Building Bazley's bound for ¹Σg⁺, ³Σu⁺ and ¹Σu⁺ in Li₃⁷⁺ (line, R = 0.5 bohr)

Two electrons move in the continuum around fixed nuclei: Li(1), Li(2) and Li(3) lie on a line in that order, with spacing R, where R = 0.5. In atomic units Ĥ = h₁ + h₂ + 1/r₁₂, with h = −∇²/2 − 3/r_Li(1) − 3/r_Li(2) − 3/r_Li(3). Energies omit the nuclear repulsion, 2·9/0.5 + 9/1 = 45. The point group is D∞h, of whose rotations about the z axis only multiples of 45° are used to sort the states. In each of the sectors ¹Σg⁺ (totally symmetric), ³Σu⁺ (transforming like z) and ¹Σu⁺, the levels are E₀ ≤ E₁ ≤ …, with each multiplet counted once. Which configurations carry the lower bound on E₀?

Bounds are rounded outwards (lower ones down, upper ones up). Gaps and percentages come from the printed numbers.

The states of h below −1.95 are counted by the eigenvalues above 1 of its Birman–Schwinger kernel. Expanding that in 1950 Sturmians, with a bound on the rest, shows that eigenvalue number 31 is at most 0.959, so there are only 30: 6×σg + 4×σu + 4×πu + 2×πg + 2×δg + δu + φu. Gaussian orbitals |i⟩ approximate those, and 3×σg + πg + δg + 2×σu + 2×πu more, marked °, allow for correlation. Bounds on their residuals prove h ≥ Σ eᵢ|i⟩⟨i| − 1.95(1 − P), where P projects on all 43. These are the main ones used below, with their radius about the centre of charge, their mean inverse distance from each kind of centre (which shows where they sit) and their e:

orbital | √⟨r²⟩ | ⟨1/r_Li(1)⟩ | ⟨1/r_Li(2)⟩ | e
1σg | 0.454 | 2.16 | 3.43 | −16.216
1σu | 0.657 | 2.45 | 1.86 | −11.477
2σg | 0.953 | 1.54 | 1.98 | −6.963
3σg | 1.1 | 1.24 | 1.10 | −5.404
2σu | 1.5 | 0.94 | 0.86 | −4.544
4σg | 2.0 | 0.70 | 0.86 | −3.425
5σg | 2.3 | 0.65 | 0.59 | −2.864
3σu | 2.0 | 0.64 | 0.62 | −2.668
4σu | 2.8 | 0.52 | 0.50 | −2.509
6σg | 3.4 | 0.42 | 0.49 | −2.049
7σg° | 1.7 | 1.95 | 1.19 | −1.355
5σu° | 1.4 | 1.83 | 1.71 | −0.516
8σg° | 1.7 | 1.28 | 2.71 | −0.121

Without repulsion a configuration has its bare energy, the sum of its e. A state with an electron outside P is only known to lie above −16.216 − 1.95 = −18.166, a ceiling on every bound from these orbitals. Bazley's projection restores part of the repulsion: by Cauchy–Schwarz, 1/r₁₂ is at least the operator that is (Q r₁₂ Q)⁻¹ on a set Q of configurations and 0 elsewhere, so that replacement lowers every level. A bound is set either by an eigenvalue of the matrix inside Q or by something left outside. Q starts from the lowest configuration. Each later step adds the lowest one outside if that holds the bound down, and otherwise the one that gains most at that step. The first few give a certificate: with their bare energies D on a diagonal and a rounded matrix M ≥ Q r₁₂ Q, completing squares in D + M⁻¹ − x leaves as many negative ones as there are eigenvalues below x. That is done with the exact M⁻¹ and shown rounded, without terms under 0.0005, and rounding M and x can leave it a little below the table's row for the same configurations. The conclusions use each table's last row, and not these short certificates.

¹Σg⁺ has 9·10/2 (σg⊗σg) + 6·7/2 (σu⊗σu) + 6·7/2 (πu⊗πu) + 3·4/2 (πg⊗πg) + 3·4/2 (δg⊗δg) + 1·2/2 (δu⊗δu) + 1·2/2 (φu⊗φu) = 101 configurations. From above, 256 correlated Gaussians give −30.2627, which leaves 2.1693 to recover from bare (1σg)².

added to Q | its bare energy | bound set by | E₀ ≥ | recovered
(1σg)² | −16.216 − 16.216 = −32.432 | Q's matrix | −30.713 | 79.2%
1σg 2σg | −16.216 − 6.963 = −23.179 | Q's matrix | −30.629 | 83.1%
(1σu)² | −11.477 − 11.477 = −22.954 | Q's matrix | −30.589 | 85.0%
1σg 8σg° | −16.216 − 0.121 = −16.337 | Q's matrix | −30.573 | 85.7%
1σg 4σg | −16.216 − 3.425 = −19.641 | Q's matrix | −30.554 | 86.6%
1σg 6σg | −16.216 − 2.049 = −18.265 | Q's matrix | −30.535 | 87.4%
(2σg)² | −6.963 − 6.963 = −13.926 | Q's matrix | −30.524 | 88.0%
all 101 |  | Q's matrix | −30.381 | 94.5%

For the first three, with x = −30.595:

rows of M | rows of M⁻¹, to four decimals | diagonal of D + M⁻¹ − x
0.583  −0.170  0.137 | 1.8546  0.2872  −0.2366 | 0.0176
−0.170  0.933  −0.200 | 0.2872  1.1746  0.2353 | 8.5906
0.137  −0.200  0.831 | −0.2366  0.2353  1.2990 | 8.9400

The quadratic form is about 8.940(v₃ − 0.026v₁ + 0.026v₂)² + 8.584(v₂ + 0.034v₁)² + 0.0013v₁². Outside Q nothing is below 1σg 3σg at −21.620, so E₀ ≥ −30.595, against the table's −30.589.

³Σu⁺ has 9·6 (σg⊗σu) + 6·3 (πu⊗πg) + 3·1 (δg⊗δu) = 75 configurations. From above, 256 correlated Gaussians give −26.3881, which leaves 1.3049 to recover from bare 1σg 1σu.

added to Q | its bare energy | bound set by | E₀ ≥ | recovered
1σg 1σu | −16.216 − 11.477 = −27.693 | Q's matrix | −26.542 | 88.2%
1σu 2σg | −11.477 − 6.963 = −18.440 | Q's matrix | −26.488 | 92.3%
1σg 2σu | −16.216 − 4.544 = −20.760 | Q's matrix | −26.479 | 93.0%
1σg 5σu° | −16.216 − 0.516 = −16.732 | Q's matrix | −26.470 | 93.7%
1σg 4σu | −16.216 − 2.509 = −18.725 | Q's matrix | −26.462 | 94.3%
1σu 4σg | −11.477 − 3.425 = −14.902 | Q's matrix | −26.457 | 94.7%
1σu 8σg° | −11.477 − 0.121 = −11.598 | Q's matrix | −26.452 | 95.1%
all 75 |  | Q's matrix | −26.405 | 98.7%

For the first three, with x = −26.48:

rows of M | rows of M⁻¹, to four decimals | diagonal of D + M⁻¹ − x
0.869  −0.227  −0.125 | 1.2209  0.2224  0.0840 | 0.0079
−0.227  1.202  0.117 | 0.2224  0.8788  −0.0498 | 8.9188
−0.125  0.117  1.507 | 0.0840  −0.0498  0.6744 | 6.3944

The quadratic form is about 8.919(v₂ + 0.025v₁ − 0.006v₃)² + 6.394(v₃ + 0.013v₁)² + 0.0012v₁². Outside Q nothing is below 1σg 3σu at −18.884, so E₀ ≥ −26.48, against the table's −26.479.

¹Σu⁺ has 9·6 (σg⊗σu) + 6·3 (πu⊗πg) + 3·1 (δg⊗δu) = 75 configurations. From above, 256 correlated Gaussians give −25.5756, which leaves 2.1174 to recover from bare 1σg 1σu.

added to Q | its bare energy | bound set by | E₀ ≥ | recovered
1σg 1σu | −16.216 − 11.477 = −27.693 | Q's matrix | −26.009 | 79.5%
1σg 2σu | −16.216 − 4.544 = −20.760 | Q's matrix | −25.964 | 81.7%
1σg 5σu° | −16.216 − 0.516 = −16.732 | Q's matrix | −25.918 | 83.8%
1σg 4σu | −16.216 − 2.509 = −18.725 | Q's matrix | −25.879 | 85.7%
1σu 3σg | −11.477 − 5.404 = −16.881 | Q's matrix | −25.850 | 87.0%
1σu 7σg° | −11.477 − 1.355 = −12.832 | Q's matrix | −25.837 | 87.7%
1σu 5σg | −11.477 − 2.864 = −14.341 | Q's matrix | −25.822 | 88.4%
all 75 |  | Q's matrix | −25.705 | 93.9%

For the first three, with x = −25.924:

rows of M | rows of M⁻¹, to four decimals | diagonal of D + M⁻¹ − x
0.595  −0.161  −0.114 | 1.7836  0.2257  0.2186 | 0.0146
−0.161  1.499  −0.234 | 0.2257  0.7171  0.1651 | 5.8811
−0.114  −0.234  1.172 | 0.2186  0.1651  0.9075 | 10.0995

The quadratic form is about 10.099(v₃ + 0.022v₁ + 0.016v₂)² + 5.878(v₂ + 0.038v₁)² + 0.0015v₁². Outside Q nothing is below 1σg 3σu at −18.884, so E₀ ≥ −25.924, against the table's −25.918.

Taking out of the full Q every configuration with an orbital of one symmetry lowers the bounds by:

orbitals | ¹Σg⁺ | ³Σu⁺ | ¹Σu⁺
σg | 2.051 (to bare (1σg)²) | 1.288 (to bare 1σg 1σu) | 1.988 (to bare 1σg 1σu)
σu | 0.090 | 1.288 (to bare 1σg 1σu) | 1.988 (to bare 1σg 1σu)
πu | 0.058 | 0.013 | 0.052
πg | 0.006 | 0.013 | 0.052
δg | 0.002 | under 0.001 | under 0.001
δu | under 0.001 | under 0.001 | under 0.001
φu | under 0.001 | unused | unused

The full bounds took 24 s. In the vector that attains each (uncertified), the slack comes from the projected repulsion and from replacing h by e. Those two parts reach from the unrounded bound up to that vector's own true energy, and so need not add up to the gap to the Gaussians' upper bound. That gap is also given relative to the ionization energy (the ion's ground energy, from a separate trial function, less this level's upper bound: −16.214 + 30.262 = 14.048 for ¹Σg⁺, −16.214 + 26.388 = 10.174 for ³Σu⁺, −16.214 + 25.575 = 9.361 for ¹Σu⁺).

sector | leading weights | true − projected repulsion | ⟨h₁ + h₂⟩ − bare | gap
¹Σg⁺ | (1σg)² 0.994, 1σg 2σg 0.0028, (1σu)² 0.0017 | 2.1067 − 1.9859 = 0.1208 | 0.0064 | 0.1183 (0.84%)
³Σu⁺ | 1σg 1σu 0.997, 1σu 2σg 0.0011, 1σg 2σu 0.00049 | 1.2807 − 1.2674 = 0.0133 | 0.0045 | 0.0169 (0.17%)
¹Σu⁺ | 1σg 1σu 0.993, 1σg 2σu 0.0031, 1σg 5σu° 0.0011 | 2.0532 − 1.9239 = 0.1293 | 0.0104 | 0.1294 (1.4%)